Consistent marginals for the spin-½ Heisenberg two-sublattice chain with a staggered field along x

Each cell n ∈ ℤ has spins aₙ and bₙ of length ½ (ħ = 1), and

H = Σₙ [aₙ·bₙ + bₙ·aₙ₊₁ + 0.1 aˣₙ − 0.1 bˣₙ].

Bound the ground-state energy per cell, e, by requiring a cluster's density matrix to look translation invariant.

Gaps and percentages come from the printed, rounded numbers, unless stated otherwise.

On the consecutive sites a₁, b₁, a₂, b₂, a₃ (written a₁…a₃), sharing each term equally among its copies gives

K = (1/2) (a₁·b₁ + a₂·b₂ + b₁·a₂ + b₂·a₃) + (1/30) (aˣ₁ + aˣ₂ + aˣ₃) − (1/20) (bˣ₁ + bˣ₂),

whose translates add up to H. The lowest of the 32 levels of K is −1.01064. So e ≥ −1.0107 (bounds are verified and rounded outwards). Averaged over translations, the true state has the same reduced density matrix (marginal) on a₁b₁a₂ and a₂b₂a₃, and minimizing ⟨K⟩ under that condition raises the bound to −0.9569. To see what matters, each row below requires one more operator to have the same mean on all its copies in the cluster. Each was picked for its gain and simplicity, from up to 13 tried at that step.

operator | copies' means in the previous optimal density matrix | e ≥ | part of the full gain so far | lost if only this row is dropped (from unrounded values)
aₙ·bₙ | −0.57, −0.39 | −0.9881 | 42% | 24%
aˣₙ | −0.39, −0.24, −0.32 | −0.97011 | 75% | 47%
bₙ·aₙ₊₁ | −0.43, −0.53 | −0.9571 | 99.6% | 24%

The multipliers of these conditions add terms that cancel between translates. Rounded, they give the certificate

K′ = 0.3 a₁·b₁ + 0.7 a₂·b₂ + 0.7 b₁·a₂ + 0.3 b₂·a₃ − 0.05 aˣ₁ + 0.2 aˣ₂ − 0.05 aˣ₃ − 0.05 bˣ₁ − 0.05 bˣ₂.

The lowest of the 32 levels of K′ is −0.96062. So e ≥ −0.9607. The last row's −0.9571 uses the multipliers before rounding, and the full −0.9569 uses all the conditions, in separate certificates.

On a₁…a₄, equal shares give −0.9891, and equal marginals on a₁…a₃ and a₂…a₄ give −0.9392.

operator | copies' means in the previous optimal density matrix | e ≥ | part of the full gain so far | lost if only this row is dropped (from unrounded values)
aₙ·bₙ | −0.60, −0.46, −0.35 | −0.9695 | 39% | 34%
aˣₙ | −0.39, −0.25, −0.26, −0.33 | −0.9571 | 64% | 39%
bₙ·aₙ₊₁ | −0.45, −0.41, −0.54 | −0.9402 | 98% | 34%

Rounded, the multipliers of these conditions give

K″ = 0.15 a₁·b₁ + 0.5 a₂·b₂ + 0.35 a₃·b₃ + 0.35 b₁·a₂ + 0.5 b₂·a₃ + 0.15 b₃·a₄ − 0.05 aˣ₁ + 0.1 aˣ₂ + 0.1 aˣ₃ − 0.05 aˣ₄ − 0.05 bˣ₁ − 0.05 bˣ₃.

The lowest of the 128 levels of K″ is −0.9436. So e ≥ −0.9436. The last row's −0.9402 uses the multipliers before rounding, and the full −0.9392 uses all the conditions, in separate certificates.

Matrix-product states of bond dimension χ give e ≤ −0.917 (χ = 2), −0.9305 (χ = 4) and −0.9309 (χ = 8 to 32). The best product state found has −0.6000, so the correlation energy is about 0.3309. The table's three lower bounds impose no condition, equal means for the terms of H, and equal marginals. The gap from the third to −0.9309 is given relative to the correlation energy.

best cluster tried of each length | states | no condition | terms of H | marginals | gap | time
a₁b₁a₂ | 8 | −1.054 | −1.054 | −1.054 | 37% | 0.02 s
a₁…b₂ | 16 | −1.025 | −1.014 | −1.014 | 25% | 0.02 s
a₁…a₃ | 32 | −1.0107 | −0.9571 | −0.9569 | 7.9% | 0.03 s
a₁…b₃ | 64 | −0.987 | −0.955 | −0.955 | 7.3% | 0.06 s
a₁…a₄ | 128 | −0.9891 | −0.9401 | −0.9392 | 2.5% | 0.4 s
a₁…b₄ | 256 | −0.973 | −0.9394 | −0.9392 | 2.5% | 5 s

Hence −0.9392 ≤ e ≤ −0.9309. The lower bound comes from the marginals on a₁…a₄, by a separate certificate that is not printed. On a₁…b₄, operators outside H close 2% of the gap left at −0.9394.

uncertified mean | optimum on 5 spins | on 8 | trial state
aₙ·bₙ | −0.458 | −0.446 | −0.437
bₙ·aₙ₊₁ | −0.458 | −0.446 | −0.437
aˣₙ | −0.210 | −0.234 | −0.284
bˣₙ | 0.188 | 0.234 | 0.284

The optimum has entropy 0.80 bits on a₁…a₃ but 1.19 on a₁b₁a₂, a drop that no translation-invariant state can have. On a₁…b₄ the drop is 1.1 bits.

With coefficient g on O = −aˣₙ + bˣₙ, equal marginals within a₁…a₄ and freshly optimized trial states with χ ≤ 16 give:

g | e ≥ | e ≤ | product state | gap | ⟨O⟩ at the optimum | in the trial state
−0.05 | −0.921 | −0.904 | −0.550 | 4.8% | 0.280 | 0.473
−0.1 | −0.9392 | −0.9309 | −0.6000 | 2.5% | 0.468 | 0.568
−0.15 | −0.9656 | −0.9610 | −0.6500 | 1.5% | 0.579 | 0.630
−0.2 | −0.9964 | −0.9936 | −0.7000 | 0.95% | 0.648 | 0.675
−0.3 | −1.0657 | −1.0646 | −0.8000 | 0.42% | 0.730 | 0.739